Casimir bounds for Mn₃Cu₃ as a ring of 6 with second-neighbour bonds

Sites 1, 3, 5 are Mn²⁺ (s = 5/2); sites 2, 4, 6 are Cu²⁺ (s = 1/2). H = Σ J Sᵢ·Sⱼ over 12 bonds (model values, cm⁻¹):
J = 20 on 1–2, 1–6, 2–3, 3–4, 4–5, 5–6
J = −20 on 2–4, 2–6, 4–6
J = 3 on 1–3, 1–5, 3–5
Bound E₀, the lowest of its 1728 energies, by splitting H into solvable pieces.

Bounds are rounded outwards (lower ones down, upper ones up). Gaps, the slack and its shares come from the printed numbers.

If H is a sum of pieces, E₀ is at least the sum of their lowest eigenvalues. S(A) sums the spins on the sites A, so S(A)² = Σ s(s+1) + 2Σ Sᵢ·Sⱼ. Two such spins of sizes a and b, coupled to c (written a ⊗ b → c), have S(A)·S(B) = [c(c+1) − a(a+1) − b(b+1)]/2. Images are under the 6 symmetries generated by (2 6)(3 5) and (1 3)(4 6).

Minimizing each bond, E₀ ≥ −6×20×(1/2)×(5/2 + 1) − 3×3×(5/2)×(5/2 + 1) − 3×20×(1/2)×(1/2) = −303.75. That would need S₁·S(2,3,5,6) = −2×1.75 − 2×8.75 = −21, below its minimum −17.5.

A star is a site with some of its neighbours. A linear program shares the couplings among stars:
  1.5 S₁·S(2,3,5,6) ≥ −1.5×(5/2)×(6 + 1) = −26.25; likewise S₃·S(1,2,4,5) and S₅·S(1,3,4,6)
  18.5 S₂·S(1,3) ≥ −18.5×(1/2)×(5 + 1) = −55.5; likewise S₄·S(3,5) and S₆·S(1,5)
  −20 S₂·S₄ ≥ −20×(1/2)×(1/2) = −5; likewise S₂·S₆ and S₄·S₆
Pairs in several pieces get their full J: 18.5 + 1.5 = 20 on 1–2; 2×1.5 = 3 on 1–3 (and pairs equivalent by symmetry). So E₀ ≥ −3×26.25 − 3×55.5 − 3×5 = −260.25. No weights do better: ⟨Sᵢ·Sⱼ⟩ = −1.5 on 1–2, 1–6, 2–3, 3–4, 4–5, 5–6; −7.25 on 1–3, 1–5, 3–5; 0.25 on 2–4, 2–6, 4–6 obeys all such inequalities at this energy. But it makes S(1,3,5)² = 26.25 + 2×(−3×7.25) = −17.25, below its minimum 0.75.

Adding triangles:
  1.5 S(1,3,5)² ≥ 1.5×(1/2)×(3/2) = 1.125
  20 S₂·S(1,3) ≥ −20×(1/2)×(5 + 1) = −60; likewise S₄·S(3,5) and S₆·S(1,5)
  −20 S₂·S₄ ≥ −20×(1/2)×(1/2) = −5; likewise S₂·S₆ and S₄·S₆
Subtract the squares' s(s+1) terms, 4.5×8.75 = 39.375. So E₀ ≥ 1.125 − 3×60 − 3×5 − 39.375 = −233.25. Bicliques such as S(1,4)·S(2,3,5,6) gain nothing.

S(A)², S(B)² and S(A)·S(B) commute, so mixed pieces are solvable too, bonded or not:
  20 S₂·S(1,3) + 1.5 S(1,3)² is least at 1/2 ⊗ 3 → 5/2: 20×(−2) + 1.5×12 = −22 [3 images]
  −20 S₂·S₄ ≥ −20×(1/2)×(1/2) = −5; likewise S₂·S₆ and S₄·S₆
Subtract the squares' s(s+1) terms, 9×8.75 = 78.75. So E₀ ≥ −3×22 − 3×5 − 78.75 = −159.75.

Any state's mean energy bounds E₀ from above. A collinear state with 2, 4, 6 down frustrates 1–3, 1–5, 3–5 and gives −6×25 − 3×5 + 3×18.75 = −108.75. In a coupled state Sᵢ acts as gᵢS(A) (projection theorem), with g = 1 at first. Joining A to B adds the energy K times the product S(A)·S(B), where K = Σ J gᵢgⱼ over the bonds between them:
  Align S(1,5) to 5: g = 1/2, inner bonds 3×6.25 = 18.75.
  Align S(2,4) to 1: g = 1/2, inner bonds −20×0.25 = −5.
  S(1,5) with S₆, 5 ⊗ 1/2 → 9/2: product (24.75 − 30 − 0.75)/2 = −3, K = 2×20×(1/2) = 20, energy −60; g scales by (30 − 3)/24.75 = 12/11 and −1/11.
  S(1,5,6) with S₃, 9/2 ⊗ 5/2 → 5: product (30 − 24.75 − 8.75)/2 = −1.75, K = 2×3×(6/11) = 36/11, energy −63/11; g scales by (24.75 − 1.75)/30 = 23/30 and 7/30.
  S(1,3,5,6) with S(2,4), 5 ⊗ 1 → 4: product (20 − 30 − 2)/2 = −6, K = 2×20×(23/55)×(1/2) + 2×20×(7/30)×(1/2) − 2×20×(−23/330)×(1/2) = 476/33, energy −952/11.
So E₀ ≤ 18.75 − 5 − 60 − 63/11 − 952/11 = −6095/44, with S = 4.

method | certified E₀ | relative gap to −147.72
12 bonds | ≥ −303.75 | 106%
+ 66 stars | ≥ −260.25 | 76%
+ 8 triangles | ≥ −233.25 | 58%
+ 30 bicliques | ≥ −233.25 | 58%
6 pieces as above | ≥ −159.75 | 8.1%
SDP, ⟨O†O⟩ ≥ 0 for O linear in the spins (4 moments, <0.1 s) | ≥ −273.66 | 85%
SDP, O quadratic (21 moments, <0.1 s) | ≥ −150.75 | 2.1%
collinear | ≤ −108.75 | 26%
coupled | ≤ −138.52 | 6.2%
diagonalization (blocks ≤ 41, <0.1 s) | −147.73 to −147.72 | 0

Uncertified ⟨Sᵢ·Sⱼ⟩, averaged over images, in the ground state (coupled state in brackets): −1.11 (−1.15) on 1–2, −0.54 (1.45) on 1–3, 0.16 (0.22) on 2–4. The last split's slack, −147.72 + 159.75 = 12.03, divides among its pieces by how far their means in that state (from unrounded correlations) exceed their minima:
piece | mean | minimum | share with images
20 S₂·S(1,3) + 1.5 S(1,3)² | −19.72 | −22 | 57%
−20 S₂·S₄ | −3.27 | −5 | 43%

Diagonalization finds S = 3 for the ground state, not the coupled state's 4. It puts other total spins, led by 4, above −146.88, so at least 0.84 cm⁻¹ higher.